Ground state of a quantum tree with eight Dirichlet ends

The wires are AB, AC, CD, DE, EF, FG, GH, GI, HJ, AO, BO, BO, CO, DO, EO, FO, HO of length 1. On each, the Hamiltonian is −d²/dx². At an end marked O, ψ = 0. At the vertices A to J, ψ is continuous and its outgoing slopes add up to zero. Bound the lowest level λ₁.

Bounds are rounded outwards (lower ones down, upper ones up), and the tabulated energies are rounded up. Gaps come from the printed bounds.

The total length is 17, and cutting GI or HJ would isolate a part from O, so rearrangement onto an interval with one free end gives λ₁ ≥ π²/1156 ≥ 0.00853.

The torsion function w solves −w″ = 1. Its vertex values, named after the vertices, obey Σ(own − neighbour's)/ℓ = Σℓ/2, summed over a vertex's wires, of lengths ℓ:

6A − 2B − 2C = 3
−2A + 6B = 3
−2A + 6C − 2D = 3
−2C + 6D − 2E = 3
−2D + 6E − 2F = 3
−2E + 6F − 2G = 3
−2F + 6G − 2H − 2I = 3
−2G + 6H − 2J = 3
−2G + 2I = 1
−2H + 2J = 1

So (A, B, C, D, E, F, G, H, I, J) = (729, 524, 820, 888, 1001, 1272, 1972, 1548, 2253, 1829)/562.

wire | ℓ | w, with x from the first end | maximum | ∫w | ∫w²
AB | 1 | 729/562 + 38x/281 − x²/2 | 1.306 at x = 38/281 | 1.198 | 1.448
AC | 1 | 729/562 + 186x/281 − x²/2 | 1.516 at x = 186/281 | 1.461 | 2.139
CD | 1 | 410/281 + 349x/562 − x²/2 | 1.652 at x = 349/562 | 1.603 | 2.572
DE | 1 | 444/281 + 197x/281 − x²/2 | 1.826 at x = 197/281 | 1.764 | 3.116
EF | 1 | 1001/562 + 276x/281 − x²/2 | 2.264 at x = 276/281 | 2.106 | 4.454
FG | 1 | 636/281 + 981x/562 − x²/2 | 3.509 at G | 2.969 | 8.948
GH | 1 | 986/281 − 143x/562 − x²/2 | 3.509 at G | 3.215 | 10.385
GI | 1 | 986/281 + x − x²/2 | 4.009 at I | 3.842 | 14.785
HJ | 1 | 774/281 + x − x²/2 | 3.254 at J | 3.088 | 9.557
AO | 1 | 729/562 − 224x/281 − x²/2 | 1.297 at A | 0.732 | 0.677
BO | 1 | 262/281 − 243x/562 − x²/2 | 0.9324 at B | 0.550 | 0.376
BO | 1 | 262/281 − 243x/562 − x²/2 | 0.9324 at B | 0.550 | 0.376
CO | 1 | 410/281 − 539x/562 − x²/2 | 1.459 at C | 0.813 | 0.840
DO | 1 | 444/281 − 607x/562 − x²/2 | 1.580 at D | 0.873 | 0.972
EO | 1 | 1001/562 − 360x/281 − x²/2 | 1.781 at E | 0.974 | 1.214
FO | 1 | 636/281 − 991x/562 − x²/2 | 2.263 at F | 1.215 | 1.905
HO | 1 | 774/281 − 1267x/562 − x²/2 | 2.754 at H | 1.461 | 2.767

For a positive function, the least value of −w″/w is a lower bound (Barta), so λ₁ ≥ 1/max w ≥ 0.2494. As a trial state, w gives λ₁ ≤ ∫w/∫w² ≈ 28.41/66.53, at most 0.4271.

Grounding one more vertex (ψ = 0 there) gives a lowest level of at most λ₂. The new torsion function peaks at 3.988 for A, 4.003 for B, 3.947 for C, 23/6 for D, 7/2 for E, 5/2 for F, 1.510 for G, 2.307 for H, 2.308 for I and 3.164 for J. With G grounded it has A = 33/26, B = 12/13, C = 18/13, D = 18/13, E = 33/26, F = 12/13, H = 1, I = 1/2, J = 3/2 and peaks on CD, so Barta gives λ₂ ≥ 0.662.

With more digits, the energy of w is 28.4131/66.5310 ≈ 0.427066, and its variance is 17/66.5310 − 0.427066² ≈ 0.073135. Temple's bound is 0.427066 − 0.073135/(0.662 − 0.427066), so λ₁ ≥ 0.1157, no better than Barta's 0.2494. Each further step solves −v″ = w and replaces w by v. The table gives its energy and variance, and Temple's bound both with λ₂ ≥ 0.662 and with λ₂ ≥ 0.863, which an exact count of levels proves.

step | upper | variance | lower, with 0.662 | with 0.863 | smaller gap/upper | time so far
1 | 0.427066 | 0.073135 | 0.1157 | 0.2592 | 39% | <1 ms
2 | 0.3638 | 0.00670 | 0.3413 | 0.3503 | 3.7% | 2 ms
3 | 0.3532 | 0.0011 | 0.3496 | 0.3510 | 0.62% | 4 ms
4 | 0.35143 | 0.000175 | 0.35086 | 0.35108 | 0.10% | 7 ms